BN¹¹⁺ at a bond length of 1: bounding the mean distance from the nucleus of charge 7 from both sides by a moment bootstrap

An electron moves around two fixed nuclei on the z axis: A, of charge 7, at z = −0.5, and B, of charge 5, at z = 0.5. Its distances are a from A and b from B. E is the ground-state energy. In atomic units, without the constant Coulomb energy between A and B,
  H = −∇²/2 + V, with V = −7/a − 5/b.
Take it as known from a trial state that E ≤ −29.5286. The trial state's other means are not bounds, however. The task is to bound the mean distance from the nucleus of charge 7 in the exact state, without a basis set.

The configurations are |a − b| ≤ 1 ≤ a + b. Let c = (a² + b² − 1)/(2ab), the cosine of the angle between the directions to A and B. The lowest state is unique and has no nodes, so it is a function of a and b. With Δ = ∇²,
  |∇a|² = 1, |∇b|² = 1, ∇a·∇b = c, Δa = 2/a, Δb = 2/b.
The quantity to bound is the mean of O = a. In the trial state, which comes from a large variational calculation, this mean is about 0.216 (computed).

Let ψ be the lowest state, ⟨X⟩ the mean of X with weight |ψ|², and g = ∇ ln ψ. For any function f, ⟨f(H − E)⟩ = 0, which after integrating by parts reads
  ⟨f|g|²/2 + f(V − E) − Δf/4⟩ = 0.
For any vector field Y, integrating by parts gives
  ⟨Y·g + div Y/2⟩ = 0,
where div(h∇v) = ∇h·∇v + hΔv. Here Y and ∇f must stay bounded near the charges, have no jumps, and grow at most like a power, so that no boundary term is left. The bootstrap keeps a few of these identities, forgets that they come from a wave function, and allows any probability distribution of the configuration and of g that satisfies them. The bound is the most extreme mean of any allowed distribution. An identity that this distribution already satisfies can't improve it alone. One that it violates may not either, if other distributions tie with it. To prove a bound, add the identities with multipliers, so that f and Y become sums. Completing the square in g gives
  ⟨f(V − E) − Δf/4 + div Y/2 − |Y|²/(2f)⟩ ≤ 0, provided that f ≥ 0.
As f ≥ 0, this stays true with E raised to −29.5286. Call the function in these brackets U. Then if O + U ≥ C everywhere, ⟨O⟩ ≥ C, and if O − U ≤ C everywhere, ⟨O⟩ ≤ C. “Proved” means that this was verified rigorously for all configurations by Bernstein subdivision. Proved bounds are rounded outwards. Limits are for ε → 0⁺, and a vanishing probability can still add to a mean that is large there. The distributions are rounded, so they meet even the kept identities only to within about 3% of their terms.

Each round scans a list of 26 simple identities for single additions, taking each f with its matching Y. It also looks for groups, by adding all the identities up to some degree and, if they gain, dropping the least useful in turn. It sets aside additions that gain too little, are numerically doubtful, or would bring more than 6 new identities or 14 in all. Of the rest it keeps the one with the largest estimate of ln(old gap/new gap)/(n + 1), even if another has a better bound. Here n is the number of identities added, and the gap is to the trial state's mean of O. Any other additions shown are picked afterwards, and only if their bounds are worse and don't nearly tie. The tests on the distributions also come afterwards, and play no part in the choice.

First the lower bound. Start with (1), (2) and (3):
  (1) f = 1: ⟨|g|²⟩/2 − 7⟨1/a⟩ − 5⟨1/b⟩ − E = 0.
  (2) Y = ∇a: ⟨∇a·g⟩ + ⟨1/a⟩ = 0.
  (3) Y = ∇b: ⟨∇b·g⟩ + ⟨1/b⟩ = 0.
With f = 0.0002 and Y = 0.003∇a + 0.001∇b, ⟨O⟩ ≥ 0.045 is proved.

Round 1. Some of the candidate identities:
  (4) f = b: ⟨b|g|²⟩/2 − ⟨1/b⟩/2 − 5 − 7⟨b/a⟩ − E⟨b⟩ = 0.
  (5) Y = b∇a: ⟨b∇a·g⟩ + ⟨b/a⟩ + ⟨c⟩/2 = 0.
  (6) f = a: ⟨a|g|²⟩/2 − ⟨1/a⟩/2 − 7 − 5⟨a/b⟩ − E⟨a⟩ = 0.
  (7) f = b²: ⟨b²|g|²⟩/2 − 3/2 − 7⟨b²/a⟩ − 5⟨b⟩ − E⟨b²⟩ = 0.
  (8) Y = b²∇a: ⟨b²∇a·g⟩ + ⟨b²/a⟩ + ⟨bc⟩ = 0.
  (9) Y = b²∇b: ⟨b²∇b·g⟩ + 2⟨b⟩ = 0.
  (10) Y = a∇a: ⟨a∇a·g⟩ + 3/2 = 0.
  (11) Y = a∇b: ⟨a∇b·g⟩ + ⟨a/b⟩ + ⟨c⟩/2 = 0.
  (12) Y = b∇b: ⟨b∇b·g⟩ + 3/2 = 0.
  (13) f = a²: ⟨a²|g|²⟩/2 − 3/2 − 5⟨a²/b⟩ − 7⟨a⟩ − E⟨a²⟩ = 0.
  (14) Y = a²∇a: ⟨a²∇a·g⟩ + 2⟨a⟩ = 0.
  (15) Y = a²∇b: ⟨a²∇b·g⟩ + ⟨a²/b⟩ + ⟨ac⟩ = 0.
Adding identities to those kept so far would give (computed):
  (7), (8) and (9): ⟨O⟩ ≥ 0.127
  (6), (10) and (11): ⟨O⟩ ≥ 0.125
  (4), (5) and (6): ⟨O⟩ ≥ 0.179
  (4), (5) and (12): ⟨O⟩ ≥ 0.135
  (13), (14) and (15): ⟨O⟩ ≥ 0.125
Keep (4), (5) and (6). Leaving one of them out would give, for example (computed):
  (4) and (5) alone: ⟨O⟩ ≥ 0.135
  (4) and (6) alone: ⟨O⟩ ≥ 0.094
With f = 0.01493 − 0.0137a + 0.1216b and Y = (0.002 + 0.95b)∇a + 0.0812∇b, ⟨O⟩ ≥ 0.177 is proved.
The allowed distribution with the smallest ⟨O⟩ is about this one (computed), which no wave function has:
  probability 0.523 at a = 0.162, b = 1.162 (on the axis, on the side of A), with g = −7.18∇a − 0.53∇b
  probability 0.45 at a = 0.1115, b = 0.8885 (between A and B, on the side of A), with g = −6.97∇a − 0.67∇b
  probability 0.022 at a = 1.04, b = 0.04 (on the axis, on the side of B), with g = −7.21∇a − 14.6∇b
  probability 0.005 at a = 0.98, b = 0.02 (between A and B, on the side of B), with g = −5.3∇a − 20.6∇b
  probability 0.017ε at a = 1/ε, b = 1/ε + 1 (far away, on the axis, on the side of A), with g = −8.8∇a

Round 2. Some of the candidate identities, tested on this distribution with E = −29.5286:
  (16) f = a³: ⟨a³|g|²⟩/2 − 3⟨a⟩ − 5⟨a³/b⟩ − 7⟨a²⟩ − E⟨a³⟩ = 0.
    Here the left side tends to +∞.
  (17) Y = a³∇a: ⟨a³∇a·g⟩ + 5⟨a²⟩/2 = 0.
    Here the left side tends to −∞.
  (18) Y = a³∇b: ⟨a³∇b·g⟩ + ⟨a³/b⟩ + 3⟨a²c⟩/2 = 0.
    Here the left side tends to −∞.
  (12) as above.
    Here the left side is −2.34 + 1.50 ≈ −0.84.
  (11) as above.
    Here the left side is −1.06 + 0.95 + 0.05 ≈ −0.06.
Adding identities to those kept so far would give (computed):
  (16), (17) and (18): ⟨O⟩ ≥ 0.204
  (12): ⟨O⟩ ≥ 0.182
  (11): no gain (meaning under about 1% of what is left to gain)
Keep (16), (17) and (18). Leaving one of them out would give, for example (computed):
  (16) and (17) alone: ⟨O⟩ ≥ 0.202
  (16) and (18) alone: ⟨O⟩ ≥ 0.203
With f = 0.01853 − 0.019a + 0.0418b + 0.004a³ and Y = (0.093 + 0.32b − 0.04a³)∇a + (0.028 + 0.02a³)∇b, ⟨O⟩ ≥ 0.203 is proved.

Round 3. Adding identities to those kept so far would give (computed):
  (10) and (12): ⟨O⟩ ≥ 0.2086
  (8): no gain
  (15): ⟨O⟩ ≥ 0.2039
  (12): ⟨O⟩ ≥ 0.2045
  (10): ⟨O⟩ ≥ 0.2046
Keep (10) and (12). With f = 0.048364 − 0.0524a + 0.0242b + 0.006a³ and Y = (0.282 − 0.23a + 0.2b − 0.02a³)∇a + (0.027 − 0.006b − 0.004a³)∇b, ⟨O⟩ ≥ 0.2083 is proved.

Round 4. Adding identities to those kept so far would give (computed):
  (15): ⟨O⟩ ≥ 0.2094
  (11), (13) and (14): ⟨O⟩ ≥ 0.2124
  (11): ⟨O⟩ ≥ 0.2094
Keep (11), (13) and (14). Leaving one of them out would give, for example (computed):
  (11) and (14) alone: ⟨O⟩ ≥ 0.2094
  (11) and (13) alone: ⟨O⟩ ≥ 0.2094
With f = 0.097644 + 0.0177a + 0.0152b − 0.22a² + 0.1145a³ and Y = (0.709 + 0.04a + 0.09b − 1.4a² + 0.736a³)∇a + (0.017 + 0.09a − 0.006b − 0.05a³)∇b, ⟨O⟩ ≥ 0.2122 is proved.

Now the upper bound. Start with (1), (2) and (3).
No bound is found with these alone, so the search first adds (13), (14) and (15).
With f = 0.0128 + 0.086a² and Y = (0.09 − 0.007a²)∇a + (0.5a² − 0.006)∇b, ⟨O⟩ ≤ 0.337 is proved.
The allowed distribution with the largest ⟨O⟩ is about this one (computed), which no wave function has:
  probability 0.573 at a = 0.436, b = 1.436 (on the axis, on the side of A), with g = −3.04∇a − 3.06∇b
  probability 0.41 at a = 0.16, b = 0.84 (between A and B, on the side of A), with g = −5.99∇a − 0.45∇b
  probability 0.017 at a = 0.962, b = 0.038 (between A and B, on the side of B), with g = −0.9∇a − 4.94∇b
  probability 1.9ε at a = ε, b = 1 + ε (at A), with g = −7.03∇a + 0.47∇b

Round 1. Some of the candidate identities, tested on this distribution with E = −29.5286:
  (19) f = a²b: ⟨a²b|g|²⟩/2 − ⟨a²/b⟩/2 − 3⟨b⟩/2 − 5⟨a²⟩ − 7⟨ab⟩ − ⟨ac⟩ − E⟨a²b⟩ = 0.
    Here the left side is 3.05 − 0.25 − 1.75 − 0.68 − 2.90 − 0.17 + 4.90 ≈ 2.20.
  (20) Y = a²b∇a: ⟨a²b∇a·g⟩ + 2⟨ab⟩ + ⟨a²c⟩/2 = 0.
    Here the left side is −1.00 + 0.83 + 0.04 ≈ −0.13.
  (21) Y = a²b∇b: ⟨a²b∇b·g⟩ + 3⟨a²⟩/2 + ⟨abc⟩ = 0.
    Here the left side is −0.908 + 0.203 + 0.303 ≈ −0.402.
  (6) as above.
    Here the left side is 5.79 − 2.90 − 7.00 − 3.41 + 9.80 ≈ 2.28.
  (10) as above.
    Here the left side is −1.82 + 1.50 ≈ −0.32.
  (11) as above.
    Here the left side is −1.23 + 0.68 + 0.07 ≈ −0.48.
  (5) as above.
    Here the left side is −6.92 + 5.94 + 0.07 ≈ −0.91.
Adding identities to those kept so far would give (computed):
  (19), (20) and (21): ⟨O⟩ ≤ 0.241
  (6), (10) and (11): ⟨O⟩ ≤ 0.277
  (5): ⟨O⟩ ≤ 0.279
Keep (19), (20) and (21). Leaving one of them out would give, for example (computed):
  (19) and (20) alone: ⟨O⟩ ≤ 0.287
  (19) and (21) alone: ⟨O⟩ ≤ 0.295
With f = 0.0214 + 0.1033a² + 0.03a²b and Y = (0.15 − 0.03a² + 0.8a²b)∇a + (0.005 + 0.72a² − 0.57a²b)∇b, ⟨O⟩ ≤ 0.243 is proved.
The allowed distribution with the largest ⟨O⟩ is about this one (computed), which no wave function has:
  probability 0.8175 at a = 0.242, b = 0.945 (on the side of A), with g = −6.61∇a − 0.54∇b
  probability 0.16 at a = 0.103, b = 1.103 (on the axis, on the side of A), with g = −6.96∇a − 0.26∇b
  probability 0.014 at a = 1.3, b = 0.3 (on the axis, on the side of B), with g = −2.39∇a − 4.42∇b
  probability 0.008 at a = 0.9, b = 0.1 (between A and B, on the side of B), with g = −1.77∇a − 5.04∇b
  probability 0.0005 at a = 2.36, b = 2.44 (on the side of A), with g = −10.8∇a + 3.71∇b
  probability 1.6ε at a = ε, b = 1 + ε (at A), with g = −7.01∇a − 0.23∇b
  probability 0.0037ε³ at a = 1/ε + 1, b = 1/ε (far away, on the axis, on the side of B), with g = −26.7∇a + 19∇b

Round 2. Some of the candidate identities, tested on this distribution with E = −29.5286:
  (4) as above.
    Here the left side is 21.4 − 0.6 − 5.0 − 45.6 + 28.2 ≈ −1.6.
  (5) as above.
    Here the left side is −6.37 + 6.51 + 0.04 ≈ 0.18.
  (12) as above.
    Here the left side is −1.19 + 1.50 ≈ 0.31.
  (9) as above.
    Here the left side is −1.32 + 1.91 ≈ 0.59.
  (10) as above.
    Here the left side is −1.52 + 1.50 ≈ −0.02.
  (22) Y = ab∇b: ⟨ab∇b·g⟩ + 3⟨a⟩/2 + ⟨bc⟩/2 = 0.
    Here the left side is −0.159 + 0.361 + 0.050 ≈ 0.252.
Adding identities to those kept so far would give (computed):
  (4), (5) and (12): ⟨O⟩ ≤ 0.2354
  (9): ⟨O⟩ ≤ 0.2403
  (10): no gain
  (22): ⟨O⟩ ≤ 0.2337
Keep (22). With f = 0.0314 + 0.115a² + 0.033a²b and Y = (0.22 − 0.058a² + a²b)∇a + (0.0018 + 0.83a² + 0.06ab − 0.83a²b)∇b, ⟨O⟩ ≤ 0.2346 is proved.

Round 3. Adding identities to those kept so far would give (computed):
  (8): no gain
  (12): ⟨O⟩ ≤ 0.2327
  (11): no gain
  (5), (11) and (12): ⟨O⟩ ≤ 0.2265
  (10): no gain
Keep (5), (11) and (12). Leaving one of them out would give, for example (computed):
  (5) and (12) alone: ⟨O⟩ ≤ 0.2314
  (5) and (11) alone: ⟨O⟩ ≤ 0.2323
With f = 0.0342 + 0.1176a² + 0.026a²b and Y = (0.32 − 0.08b − 0.12a² + a²b)∇a + (0.0206 − 0.2a − 0.03b + 1.03a² + 0.35ab − 1.08a²b)∇b, ⟨O⟩ ≤ 0.2269 is proved.
One more round was tried, but did not end in a better proved bound.

Together, 0.2122 ≤ ⟨O⟩ ≤ 0.2269.